Replacing the long-range repulsion in a nine-dot piece of the triangular lattice by a short-range lower bound

The dots, with one orbital each, lie on a triangular grid:

 1   2   3   4   5
   6   7   8   9

The 15 nearest-neighbour bonds are 1–2–3–4–5, 6–7–8–9, 1–6, 2–6, 2–7, 3–7, 3–8, 4–8, 4–9 and 5–9. The Hamiltonian is H = −t Σ hᵢⱼ + U Σ nᵢ↑nᵢ↓ + Σ Vᵢⱼnᵢnⱼ, where hᵢⱼ = Σσ (c†ᵢσ cⱼσ + h.c.) hops along a bond. Here t = 1 and U = 12, so energies are in units of t. The last sum has each pair of dots once. At r spacings apart, Vᵢⱼ is 6/r rounded to 0.01.

E₀ is the lowest energy of this finite extended Hubbard model with three electrons. How much of the repulsion can a short-range model keep, while staying below it as an operator?

Bounds are rounded outwards (lower ones down, upper ones up), and the uniform repulsion W is rounded down. Errors come from the printed numbers.

Up to one-body terms the repulsion is ½Σᵢⱼ Vᵢⱼnᵢnⱼ, with Vᵢᵢ = U. Its rows for inequivalent dots are:
dot 1: 12.00, 6.00, 3.00, 2.00, 1.50, 6.00, 3.46, 2.27, 1.66
dot 2: 6.00, 12.00, 6.00, 3.00, 2.00, 6.00, 6.00, 3.46, 2.27
dot 3: 3.00, 6.00, 12.00, 6.00, 3.00, 3.46, 6.00, 6.00, 3.46
dot 6: 6.00, 6.00, 3.46, 2.27, 1.66, 12.00, 6.00, 3.00, 2.00
dot 7: 3.46, 6.00, 6.00, 3.46, 2.27, 6.00, 12.00, 6.00, 3.00

Put xᵢ = nᵢ − ρᵢ, with ρ = (0.53, 0.24, 0.28, 0.24, 0.53, 0.32, 0.27, 0.27, 0.32) rounded from the symmetry-averaged density of H's numerical ground state, so that Σxᵢ = 0; all eigenvalues below are on such neutral vectors. If V − W is positive semidefinite on them, dropping ½x·(V − W)x can only lower the energy. This is Onsager's argument, and it leaves the repulsion W and a one-body potential. The simpler model's ground state, tried in the full H, also gives an upper bound. A uniform on-site W can be as large as V's least eigenvalue, 3.826, whose charge pattern is (0.23, −0.25, 0.00, 0.25, −0.23, −0.28, 0.55, −0.55, 0.28). With W = 3.82, the dropped term's mean in H's numerical ground state is spread over V's eigenvectors as follows.

eigenvalue v | ⟨x²⟩ along it | ½(v − 3.82)⟨x²⟩
3.826 | 0.3222 | 0.001
4.014 | 0.2737 | 0.027
5.001 | 0.3636 | 0.215
5.717 | 0.2455 | 0.233
6.885 | 0.3221 | 0.494
7.897 | 0.2383 | 0.486
11.220 | 0.1371 | 0.507
19.072 | 0.0657 | 0.501

A small semidefinite program then chooses, for each of two ranges, a W that is positive semidefinite on neutral vectors and makes that mean nearly least, and V − W ⪰ 0 is checked exactly after rounding. The table has one entry of each symmetry class where some W isn't 0.

dot or pair | V | W on-site | W up to one bond
1 | 12.00 | 5.34 | 9.19
2 | 12.00 | 3.86 | 8.57
3 | 12.00 | 4.12 | 6.88
6 | 12.00 | 4.64 | 9.49
7 | 12.00 | 2.66 | 6.51
1–2 | 6.00 | 0 | 3.26
1–6 | 6.00 | 0 | 3.55
2–3 | 6.00 | 0 | 2.06
2–6 | 6.00 | 0 | 3.27
2–7 | 6.00 | 0 | 1.87
3–7 | 6.00 | 0 | 0.98
6–7 | 6.00 | 0 | 2.28
7–8 | 6.00 | 0 | 1.61

Each interacting model's energy is certified by Cholesky factorization in every spin sector, in about 0.02 s. The best determinant found gives 2.130, which is 0.363 above the last row's upper bound. Errors are measured from that bound, as shares of this correlation energy.

W | largest eigenvalue of V − W | dropped term's mean in H's state | Σ⟨nᵢ↑nᵢ↓⟩ in the simpler model | E₀ ≥ | E₀ ≤ | lower bound's error
none (Hartree) | 19.07 | 6.222 | 0.22 | −5.663 | 3.517 | 2047%
uniform on-site | 15.25 | 2.464 | 0.09 | −1.097 | 2.313 | 789%
on-site | 14.62 | 2.088 | 0.09 | −0.711 | 2.350 | 683%
up to one bond | 3.30 | 0.405 | 0.04 | 1.346 | 1.782 | 116%
all of V | 0.00 | 0.000 | 0.04 | 1.766 | 1.767 | –

Cutting V off in the fluctuations x, while keeping the one-body potential, isn't safe. Taking U alone or U and the bonds' Vᵢⱼ as W leaves least eigenvalues of −8.17 and −8.02 in V − W, and gives energies of about 6.671 and 1.634, the first of which is above E₀.